How much charge puts NeLi¹²⁺'s 1sσ level at −800/9?

An electron in ℝ³ has H = −½Δ − λ(10/r_A + 3/r_B) in atomic units, with A and B fixed 0.3 apart. 1sσ is the lowest level with axial angular momentum 0. We enclose the coupling λ at which its energy is −800/9.

Bounds are rounded outwards (lower ones down, upper ones up), and the denominator ⟨P·WP⟩ is rounded down. Gaps come from the printed bounds.

Put ξ = (r_A+r_B)/0.3, η = (r_B−r_A)/0.3 and ψ = e^(−2ξ)P(ξ,η). Times 2r_Ar_B, the equation becomes LP = λWP, with W = 3.9ξ + 2.1η ≥ 1.8 and
LP = −(ξ²−1)(P_ξξ − 4P_ξ) − 2ξ(P_ξ − 2P) − (1−η²)(P_ηη − 4P) + 2ηP_η.
L is symmetric for the weight e^(−4ξ), under which ξ and η are independent, with ⟨ξ⟩ = 5/4, ⟨ξ²⟩ = 13/8, ⟨ξ³⟩ = 71/32, ⟨ξ⁴⟩ = 103/32, ⟨η²⟩ = 1/3, ⟨η⁴⟩ = 1/5, ⟨η⁶⟩ = 1/7, ⟨η⁸⟩ = 1/9, ⟨η¹⁰⟩ = 1/11 and ⟨η¹²⟩ = 1/13.

λ is the lowest eigenvalue of this problem, and Temple's bound needs a floor ρ under the second. The values of 1/λ are the eigenvalues of the attraction relative to −½Δ + 800/9. For one charge Z they are (3/40)Z times 1 (once), 1/2, 1/3, …, from hydrogen's levels at m = 0. By Weyl's inequality, the sum's second is at most A's second plus B's first. So 1/λ₂ ≤ (3/4)(1/2) + (9/40)(1), and ρ = 5/3 will do. Adding the two top ones already gives λ ≥ 40/39.

L acts as
L(1) = 4 + 4ξ − 4η²,
L(η) = 6η + 4ξη − 4η³,
L(η²) = −2 + 10η² + 4ξη² − 4η⁴,
L(η³) = −6η + 16η³ + 4ξη³ − 4η⁵,
L(ξη⁴) = −12ξη² − 4η⁴ + 22ξη⁴ + 8ξ²η⁴ − 4ξη⁶,
so P = 3 + 5η + 5η² + 3η³ + ξη⁴ has LP = 2 + 12ξ + 12η + 20ξη + 38η² + 8ξη² + 28η³ + 12ξη³ − 24η⁴ + 22ξη⁴ − 12η⁵ + 8ξ²η⁴ − 4ξη⁶ and WP = 11.7ξ + 6.3η + 19.5ξη + 10.5η² + 19.5ξη² + 10.5η³ + 11.7ξη³ + 6.3η⁴ + 3.9ξ²η⁴ + 2.1ξη⁵.
Then ⟨P·LP⟩/⟨P·WP⟩ ≈ 339.885/274.822, the mean, is between 1.2367 and 1.2368, so λ ≤ 1.2368. The residual f = LP − 1.24WP is
2 − 2.508ξ + 4.188η − 4.18ξη + 24.98η² − 16.18ξη² + 14.98η³ − 2.508ξη³ − 31.812η⁴ + 22ξη⁴ − 12η⁵ + 3.164ξ²η⁴ − 2.604ξη⁵ − 4ξη⁶.
Averaged over η, f² is about 43.839 − 75.065ξ + 37.025ξ² − 4.6335ξ³ + 1.1123ξ⁴, and its exact coefficients give ⟨f²⟩ ≤ 3.48. The variance is at most ⟨f²/W⟩/⟨P·WP⟩, and W ≥ 1.8 puts that under 3.48/(1.8×274.822) ≤ 0.00704. Temple's bound, mean − variance/(ρ − mean), is λ ≥ 1.2367 − 0.00704/(5/3 − 1.2368) ≥ 1.220.

Goerisch's device recovers what W ≥ 1.8 wastes: for any polynomial w, ⟨f²/W⟩ ≤ 2⟨fw⟩ − ⟨Ww²⟩ + ⟨(f−Ww)²⟩/1.8. From 1.94 at w = 0, the best w of degrees (0,1) in ξ and η gives 1.87 (λ ≥ 1.2208), (1,2) gives 1.27 (λ ≥ 1.2259), (1,4) gives 0.752 (λ ≥ 1.2303), (2,6) gives 0.617 (λ ≥ 1.2314) and (4,8) gives 0.613 (λ ≥ 1.2315).

At w = 0, dropping any term but the 3 from 3 + 5η + 5η² + 3η³ + ξη⁴ leaves [0.11, 1.38] without 5η, [0.50, 1.32] without 5η², [0.96, 1.27] without 3η³ and [1.196, 1.239] without ξη⁴.

Lehmann's method maximizes Temple's bound over all P of given degrees in ξ and η, still with ρ = 5/3. The small w has the same degrees as P, and the large w, which the gap refers to, one more in ξ and two more in η. Each row raises whichever degree turns out to help more.
degrees | λ ≥ (small w) | λ ≥ (large w) | λ ≤ | gap/λ | time
(0,0) | none | none | 1.573 | – | 3 ms
(0,1) | 0.518 | 0.985 | 1.326 | 28% | 5 ms
(0,2) | 1.116 | 1.184 | 1.250 | 5.3% | 8 ms
(0,3) | 1.210 | 1.225 | 1.238 | 1.1% | 10 ms
(0,4) | 1.2266 | 1.2334 | 1.2366 | 0.26% | 10 ms
(1,4) | 1.23414 | 1.23505 | 1.23587 | 0.066% | 50 ms
(1,5) | 1.235526 | 1.235713 | 1.235813 | 0.0081% | 60 ms
(2,5) | 1.235715 | 1.235763 | 1.235805 | 0.0034% | 0.1 s
(2,6) | 1.2357886 | 1.2357977 | 1.2358024 | 0.00038% | 0.2 s

By scaling, charges 10 and 3 at the distance 0.3λ have the energy (−800/9)/λ². By the virial theorem, distance times energy falls as they part, so NeLi¹²⁺ at 0.3 has 1sσ above (−800/9)/1.235797 ≥ −71.93.